Bosons in a Landau level at ν = 1 with V₀ and V₂ repulsion: bounds in the thermodynamic limit

Bosons are restricted to a Landau level of the infinite plane, at filling ν = 1. Pairs of relative angular momentum m have the energies V₀ = 1 and V₂ = 0.1, and the others none. The magnetic length is 1. Bound e, the least energy per particle of a translation-invariant state.

Bounds are rounded outwards (lower ones down, upper ones up). Gaps come from the printed numbers.

Uncorrelated bosons have e₀ = 2ν Σ V_m = 2.2. A condensate with one vortex per cell has e = ν Σ_G u(G) over the reciprocal lattice, with u = Σ V_m L_m(G²) exp(−G²/2) = (11/10 − (1/5) G² + (1/20) G⁴) exp(−G²/2). Averaged over translations, these bound e from above. Each u is taken at the unrounded G, and r collects the further shells and the rounding.
Triangular, G ≈ 0, 2.69, 4.67, 5.39: 1·[1.1 + 6·0.0606 + 6·0.000384 + 6·1.87×10⁻⁵ + r] ≤ 1.467, with r ≈ 0.0001.
Square, G ≈ 0, 2.51, 3.54, 5.01: 1·[1.1 + 4·0.0785 + 4·0.0121 + 4·9.64×10⁻⁵ + r] ≤ 1.463, with r ≈ 0.0002.

The pair projector on m has the Fourier transform 4π L_m(q²) exp(−q²/2), with Laguerre's L_m. A positive-definite interaction costs at least its Hartree energy less its self-energy, which for that projector is ν − (−1)^m per particle. Pairs with odd m don't occur, so their energies can be changed freely, and the others can be lowered. So use any pair energies w_m with w_m ≤ V_m for even m and P(x) = Σ w_m L_m(x) ≥ 0 for x = q² ≥ 0. Then e ≥ 2 Σ_odd w_m.
With w₀, …, w₃ = 1, 0.335, 0.1, 0, Σ w_m L_m(x) = 1.435 − 0.535 x + 0.1 x²/2!. An exact root count shows P ≥ 0, with a local minimum of 0.0039 at q ≈ 2.31. So e ≥ 0·1.1 + 2·0.335 ≥ 0.670.
With w₀, …, w₅ = 1, 0.344, 0.1, 0.018, 0, −0.003, Σ w_m L_m(x) = 1.459 − 0.583 x + 0.124 x²/2! + 0.012 x³/3! − 0.015 x⁴/4! + 0.003 x⁵/5!. An exact root count shows P ≥ 0, with a local minimum of 0.0094 at q ≈ 2.46. So e ≥ 0·1.1 + 2·0.359 ≥ 0.718.

The table gives the best such bound, with w_m to six places, as more m are used, so its rows are separate certificates that can beat the more coarsely rounded working above. It also describes the dual optimum (uncertified): the rings where P = 0, which carry all its structure factor, and its pairs per particle in each channel, which would be 2 without correlations.
m ≤ | e ≥ | gap | first rings, q | pairs, m = 0, 2, … | time
1 | 0.000 | 199% | – | – | 0.1 s
3 | 0.671 | 107% | 2.31 | 0.46, 2.13 | 0.2 s
5 | 0.724 | 100% | 2.47, 3.65 | 0.37, 3.52, 0.91 | 0.2 s
7 | 0.724 | 100% | 2.51, 3.65 | 0.36, 3.63, 0.46, 0 | 0.2 s
9 | 0.725 | 100% | 2.46, 3.56 | 0.37, 3.52, 0.79, 0.16 | 0.2 s
13 | 0.726 | 100% | 2.44, 3.38, 3.91 | 0.38, 3.51, 0.77, 0.63 | 0.3 s
21 | 0.726 | 100% | 2.44, 3.34, 3.86 | 0.37, 3.52, 0.69, 0.81 | 0.3 s
33 | 0.726 | 100% | 2.45, 3.22, 3.33 | 0.37, 3.56, 0.55, 1.08 | 0.5 s
So 0.726 ≤ e ≤ 1.463, with the lower bound from the row m ≤ 13, whose own certificate isn't printed. Gaps are shares of e₀ − 1.463 = 0.737, and include the trial state's error.

Other fillings, with m ≤ 21:
ν | e ≥ | e ≤ | best state tried
2/3 | 0.242 | 0.976 | square
3/2 | 1.458 | 2.195 | square
3 | 3.651 | 4.389 | square
6 | 8.039 | 8.778 | square
20 | 28.518 | 29.260 | square